6 repelling beads joined by 8 springs

Classical beads a to f move in a plane. Each of the springs ab, bc, be, bf, cd, de, df, ef has the energy r²/2, and each of the 15 pairs of beads adds 1/r, r being their distance. Springs can cross. Enclose the lowest energy E₀.

Bounds are rounded outwards (lower ones down, upper ones up), the best c down, and energies in other dimensions up. Unless stated otherwise, gaps come from the printed bounds.

For any w > 0, 1/r ≥ m(w) − wr²/2 with m = (3/2)w^(1/3), and equality at w = 1/r³. Giving each pair a weight w leaves Σ m(w) plus a quadratic form in the positions, with the matrix Ω = L − L(w), where L is the springs' graph Laplacian and L(w) that of the weights. So Ω ⪰ 0 proves E₀ ≥ Σ m(w).

Equal weights. The degrees are 1, 4, 2, 3, 3, 3, and det(λ − L) = λ(λ − 2)(λ − 4)(λ³ − 10λ² + 28λ − 18). Its lowest nonzero root, 0.9139, must cover the eigenvalue 6w of L(w), so w = 0.1523 (rounded down) and E₀ ≥ 12.01.

Paths. There are 8, 6, 1 pairs at graph distances D = 1, 2, 3. Try w = c/D³. By Cauchy–Schwarz a pair's r² is at most D times the sum of r² along a shortest path, so it loads each spring there by c/D², shared equally among such paths. The loads, divided by c, are
ab: 1 + 3/4 + 1/9 = 1.8611
bc: 1 + (7/3)/4 + (1/3)/9 = 1.6204
be bf: 1 + (11/6)/4 + (1/3)/9 = 1.4954
cd: 1 + (4/3)/4 + (1/3)/9 = 1.3704
de df: 1 + (5/6)/4 + (1/3)/9 = 1.2454
ef: 1
Loads up to 1 keep Ω ⪰ 0, so c ≈ 0.5373. The unrounded c gives m ≈ 1.2195, 0.6097, 0.4065 and E₀ ≥ 13.82. Testing Ω directly allows c = 0.639, for 14.64.

Free weights. E is convex in the Gram matrix of the beads, so its minimum in 5 dimensions is easy to find, and its unrounded distances give the best w, here rounded down.
pairs | D | r | w | m | r in 2D
ab | 1 | 1.274 | 0.484 | 1.1777 | 1.29
bc | 1 | 1.255 | 0.506 | 1.1953 | 1.22
be bf | 1 | 1.178 | 0.612 | 1.2735 | 0.97–1.51
cd | 1 | 1.146 | 0.664 | 1.3086 | 1.10
de df | 1 | 1.088 | 0.777 | 1.3790 | 0.91–1.32
ef | 1 | 0.953 | 1.15 | 1.5715 | 0.81
ac | 2 | 2.260 | 0.0866 | 0.6636 | 2.15
ae af | 2 | 2.306 | 0.0815 | 0.6503 | 2.03–2.74
bd | 2 | 1.544 | 0.271 | 0.9707 | 1.40
ce cf | 2 | 1.663 | 0.217 | 0.9014 | 1.84–1.86
ad | 3 | 2.813 | 0.0449 | 0.5331 | 2.67
Ω has the diagonal 0.222, 1.515, 0.309, 0.466, 0.163, 0.163, and exact elimination finds only the positive pivots 0.222, 0.313, 0.003, 0.003, 0.006. So E₀ ≥ 15.82. Weights of 14 digits (<0.01 s) give 15.83, and with the best of 150 descents in 2D,
15.83 ≤ E₀ ≤ 16.19.

Relative to the upper bound, the gap is 26% with equal weights, 15% with paths, 9.6% with the best c and 2.2% with free weights. The relaxed optimum spans 3 dimensions (numerically), with Σx² = 4.86, 1.71, 0.454 along its principal axes. The trial has Σx² = 4.98, 2.17. Of the gap, from unrounded values, 3.6% is the quadratic form Ω, and the tangents lose 96.4%, led by the rows of be (37.7%), de (27.3%) and ef (12.1%). The best energies found in 1D (18.80) and in 3D (15.84) obey the same bound.